Lowest energy at 5 flux quanta per cell in a rectangular lattice with plane group p2mm

A spinless charge in the infinite plane has H = (−i∇ − A)² + V, with

V = 0.2 C₁ − 0.1 C₂
C₁ = cos y
C₂ = cos x cos y

The coordinates are the phases bᵢ·r of the cell's reciprocal basis, so ∇² = ∂x² + 0.75∂y², with energies in units of ħ²b₁²/2m. Reciprocal vectors G = (h, j) have integer entries, and |G|² = h² + 0.75j². Lengths are in units of 1/b₁. The field B = curl A is uniform, and B times the cell's area is 2π × 5. Bound the bottom E₀ of the spectrum.

Bounds are rounded outwards (lower ones down, upper ones up) unless marked ≈, and the factors exp(−X/2) and √(1 − exp(−X)) below are rounded up. Percentages come from the printed numbers.

The cell's area is 4π²/√0.75, so B ≈ 0.6891611, and without V the Landau levels are (2n + 1)B. Term by term, V ≥ v = −(0.2×1 + 0.1×1) = −0.3. Hence E₀ ≥ B + v ≥ 0.389. By the diamagnetic inequality, E₀ is also at least its value with no field, which plane waves put above −0.028. To mix the two, let K = (−i∇ − A)² ≥ B and write H = 0.9K + (0.1K + V). The bracket is at least the bottom of −0.1∇² + V, which plane waves put above −0.145. So E₀ ≥ 0.9B − 0.145 ≥ 0.475, better than either.

Let P project on the lowest Landau level. It turns a wave exp(iG·r) into exp(−X/2) times a unitary, with X = |G|²/2B. These are the waves of V and V²:

wave | G² | sum of coefficients' sizes ≤ | X | exp(−X/2) ≤
C₁ | 0.75 | 1 | 0.54414 | 0.762
C₂ | 1.75 | 1 | 1.2697 | 0.531
C₃ = cos x | 1 | 1 | 0.726 | 0.696
C₄ = cos 2y | 3 | 1 | 2.18 | 0.337
C₅ = cos 2x | 4 | 1 | 2.90 | 0.235
C₆ = cos x cos 2y | 4 | 1 | 2.90 | 0.235
C₇ = cos 2x cos 2y | 7 | 1 | 5.08 | 0.079

So ‖PVP‖ ≤ 0.2×0.762 + 0.1×0.531 = 0.2055. Each wave leaks out of the level with amplitude √(1 − exp(−X)), so the squared coupling to higher levels is at most (0.2×0.648 + 0.1×0.848)² ≤ 0.0460. It's also at most ‖PV²P‖, and
V² = 0.0225 − 0.02 C₃ + 0.0225 C₄ + 0.0025 C₅ − 0.02 C₆ + 0.0025 C₇
makes that at most 0.0225 + 0.02×0.696 + 0.0225×0.337 + 0.0025×0.235 + 0.02×0.235 + 0.0025×0.079 ≤ 0.0495. The two blocks of H are at least B − 0.2055 ≥ 0.4836 and 3B + v ≥ 1.7674. The 2×2 matrix with that diagonal and squared coupling 0.046 gives E₀ ≥ 0.448, which is no improvement. From above, the level's Gaussian state damps each wave by exp(−X). Centred at (1, 1)π, where C₁ ≈ −1.0000 and C₂ ≈ 1.0000, it gives E₀ ≤ 0.546.

The unitaries for (1, 0) and (0, 1) commute up to exp(±2πi × 1/5), so they reduce to 5×5 clock and shift matrices, times phases exp(iθ₁) and exp(iθ₂). Now let P keep N levels. At each θ, Ritz's method gives an upper bound. Any E < (2N + 1)B + v is a lower one if no eigenvalue falls below it on subtracting [PV²P − (PVP)²]/[(2N + 1)B + v − E] (Schur). The best state's energy is stationary in θ, so a grid of half-spacing δ misses it by at most ½Σ|V(G)|(|h| + |j|)²δ² ≈ 0.300δ², an allowance that the lower bounds include.

N | (2N + 1)B + v | E₀ ≥ | E₀ ≤ | width/(B − E₀) | allowance for θ | time
1 | 1.77 | 0.5213 | 0.5287 | 4.5% | 4.1×10⁻⁵ | 0.6 s
2 | 3.15 | 0.5237 | 0.5255 | 1.1% | 4.1×10⁻⁵ | 0.8 s
4 | 5.90 | 0.523914 | 0.523991 | 0.047% | 4.1×10⁻⁵ | 0.7 s
8 | 11.42 | 0.523917 | 0.523958 | 0.025% | 4.1×10⁻⁵ | 1.2 s

So 0.523917 ≤ E₀ ≤ 0.523958, and the lattice lowers the energy by between 0.165203 and 0.165245. The lowest level's upper bound alone finds 97% of the proved 0.165203. At other fields:

flux quanta | B | E₀ | B − E₀
0 | 0 | [−0.028, −0.027] | [0.027, 0.028]
3 | 0.4135 | [0.278, 0.279] | [0.134, 0.136]
5 | 0.6891611 | [0.523917, 0.523958] | [0.165203, 0.165245]
10 | 1.3783 | [1.165, 1.166] | [0.212, 0.214]